When does the well e^(−r) + 4e^(−5r) first bind in the s wave? Pointwise and averaged bounds

Take H = −∇² − g v(r) (ħ = 1, mass ½) in the continuum in three dimensions, with v(r) = e^(−r) + 4e^(−5r). Bound states with ℓ = 0 appear at g = g₁, g₂, …. Write the radial function at zero energy as f/r, and bound g₁ by iterating from f₀ = 1. Compare the start 1 − e^(−2r), and the case of v multiplied by e^(−r).

Bounds are rounded outwards (lower ones down, upper ones up), and Temple's parameter ρ is rounded down. Errors and gaps come from the printed numbers.

Let h = Gf be the bounded solution of −h″ = v f with h(0) = 0. G has a positive kernel and eigenvalues 1/gⱼ, so g₁ lies between the extremes of f/Gf for any positive f (Collatz–Wielandt). Put fₙ₊₁ = Gfₙ.

v f₀ = e^(−r) + 4e^(−5r)
f₁ = 29/25 − e^(−r) − 4e^(−5r)/25
f₀/f₁ has its minimum 1/(29/25) = 25/29 ≈ 0.86207 at r = ∞, and diverges at r = 0. Indeed f₀ − (25/29)f₁ = z(25 + 4z⁴)/29 ≥ 0, with z = e^(−r).
v f₁ = 29e^(−r)/25 − e^(−2r) + 116e^(−5r)/25 − 104e^(−6r)/25 − 16e^(−10r)/25
f₂ = 21907/22500 − 29e^(−r)/25 + e^(−2r)/4 − 116e^(−5r)/625 + 26e^(−6r)/225 + 4e^(−10r)/625
f₁/f₂ has its minimum (29/25)/(21907/22500) = 26100/21907 ≈ 1.1914 at r = ∞, and has its maximum, from the slopes, (9/5)/(623/750) = 1350/623 ≈ 2.1669 at r = 0. Indeed f₁ − (26100/21907)f₂ = z(1 − z)(209225 + 46100z + 46100z² + 46100z³ + 79576z⁴ + 4176z⁵ + 4176z⁶ + 4176z⁷ + 4176z⁸)/547675 ≥ 0, with z = e^(−r). Then f₃ and f₄ are found in the same way, but not written out.

G is symmetric, so aᵢ₊ⱼ = ∫₀^∞ v fᵢ fⱼ dr depends only on i + j, and each aₖ/aₖ₊₁ is a Rayleigh quotient above g₁.
a₀ = 1 + 4/5 = 9/5 = 1.8
a₁ = 29/25 − 1/2 + 116/125 − 52/75 − 8/125 = 623/750 ≈ 0.8306667, a₀/a₁ = 1350/623 ≈ 2.166934
a₂ = 419453/721875 ≈ 0.5810604, a₁/a₂ = 1199275/838906 ≈ 1.429570
a₃ ≈ 0.4306259, a₂/a₃ ≈ 1.349339
a₄ ≈ 0.3227217, a₃/a₄ ≈ 1.334357

Temple's inequality needs a number ρ ≤ g₂. Here Tr G = ∫ r v dr = 29/25 = 1.16, so g₁ ≤ a₁/a₂ ≤ 1.43 gives g₂ ≥ 1/(29/25 − 1/1.43) ≥ 2.17. With ρ = 2.17, g₁ ≥ (ρaₖ₊₁ − aₖ)/(ρaₖ₊₂ − aₖ₊₁) if the numerator is positive, and k = 0 gives about 0.00254667/0.430234. The row for fₙ gives the extremes of fₙ₋₁/fₙ, and then Temple's lower and Rayleigh's upper bound from the unrounded moments up to a₂ₙ, each pair with its relative gap.

iterate | least ratio | greatest | gap/g₁ | Temple | Rayleigh | gap/g₁
f₁ | 0.86 | none | open | 0.005 | 1.430 | 107%
f₂ | 1.19 | 2.17 | 74% | 1.310 | 1.3344 | 1.8%
f₃ | 1.293 | 1.430 | 10% | 1.32940 | 1.33051 | 0.083%
f₄ | 1.3214 | 1.350 | 2.1% | 1.330258 | 1.330314 | 0.0042%

A validated node count gives 1.3303036 < g₁ < 1.3303037, and g₂ ≈ 5.898. Measured from the middle of that interval, the last step divided the least ratio's error by 4.2 and Rayleigh's by 20. Knowing g₂ ≥ 5.89 would raise Temple's bound at f₂ to 1.32996, and cut its error from 1.5% to 0.026%.

Starting instead from f₀ = 1 − e^(−2r):
v f₀ = e^(−r) − e^(−3r) + 4e^(−5r) − 4e^(−7r)
f₁ = 10664/11025 − e^(−r) + e^(−3r)/9 − 4e^(−5r)/25 + 4e^(−7r)/49
f₀/f₁ has its minimum 1/(10664/11025) = 11025/10664 ≈ 1.0339 at r = ∞, and has its maximum, from the slopes, 2/(94/105) = 105/47 ≈ 2.2340 at r = 0. Indeed f₀ − (11025/10664)f₁ = z(1 − z)(11025 + 361z − 864z² − 864z³ + 900z⁴ + 900z⁵)/10664 ≥ 0, with z = e^(−r).
v f₁ = 10664e^(−r)/11025 − e^(−2r) + e^(−4r)/9 + 42656e^(−5r)/11025 − 104e^(−6r)/25 + 232e^(−8r)/441 − 16e^(−10r)/25 + 16e^(−12r)/49
f₂ = 483521/630000 − 10664e^(−r)/11025 + e^(−2r)/4 − e^(−4r)/144 − 42656e^(−5r)/275625 + 26e^(−6r)/225 − 29e^(−8r)/3528 + 4e^(−10r)/625 − e^(−12r)/441
f₁/f₂ has its minimum (10664/11025)/(483521/630000) = 4265600/3384647 ≈ 1.2603 at r = ∞, and has its maximum, from the slopes, (94/105)/(6347/10500) = 9400/6347 ≈ 1.4810 at r = 0.
a₀ = 1 − 2/3 + 1 − 8/7 + 4/9 = 40/63 ≈ 0.6349206
a₁ = 1060901/2315250 ≈ 0.4582231, a₀/a₁ = 1470000/1060901 ≈ 1.385615
a₂ ≈ 0.34126238, a₁/a₂ ≈ 1.342730
So a₁/a₂ gives g₁ ≤ 1.343, an error of 0.95% instead of 7.5%, and f₁/f₂ lies between 1.260 and 1.49, a gap of 17% instead of 74%.

For v multiplied by e^(−r), from f₀ = 1:
v f₀ = e^(−2r) + 4e^(−6r)
f₁ = 13/36 − e^(−2r)/4 − e^(−6r)/9
f₀/f₁ has its minimum 1/(13/36) = 36/13 ≈ 2.7692 at r = ∞, and diverges at r = 0. Indeed f₀ − (36/13)f₁ = z²(9 + 4z⁴)/13 ≥ 0, with z = e^(−r).
v f₁ = 13e^(−2r)/36 − e^(−4r)/4 + 13e^(−6r)/9 − 10e^(−8r)/9 − 4e^(−12r)/9
f₂ = 163/1728 − 13e^(−2r)/144 + e^(−4r)/64 − 13e^(−6r)/324 + 5e^(−8r)/288 + e^(−12r)/324
f₁/f₂ has its minimum (13/36)/(163/1728) = 624/163 ≈ 3.8282 at r = ∞, and has its maximum, from the slopes, (7/6)/(79/432) = 504/79 ≈ 6.3797 at r = 0. Indeed f₁ − (624/163)f₂ = z²(1 − z²)(1683 + 630z² + 1378z⁴ + 208z⁶ + 208z⁸)/17604 ≥ 0, with z = e^(−r).
a₀ = 1/2 + 2/3 = 7/6 ≈ 1.166667
a₁ = 13/72 − 1/16 + 13/54 − 5/36 − 1/27 = 79/432 ≈ 0.1828704, a₀/a₁ = 504/79 ≈ 6.379747
a₂ = 163/3456 − 13/576 + 679/10368 − 65/1296 + 23/2880 − 13/972 + 47/9072 + 1/1458 = 32993/816480 ≈ 0.04040883, a₁/a₂ = 149310/32993 ≈ 4.525505
a₃ = 4392163/470292480 ≈ 0.009339216, a₂/a₃ = 19003968/4392163 ≈ 4.326790
a₄ ≈ 0.0021773616, a₃/a₄ ≈ 4.289235
Tr G = 13/36 ≈ 0.36111 and g₁ ≤ a₁/a₂ ≤ 4.526 allow ρ = 7.13. Temple's quotient at f₂ is about 0.0261798/0.00618537, so the moments give 4.232 ≤ g₁ ≤ 4.290, while f₁/f₂ lies between 3.82 and 6.38. These gaps are 1.4% and 60% of the node count's g₁ ≈ 4.279.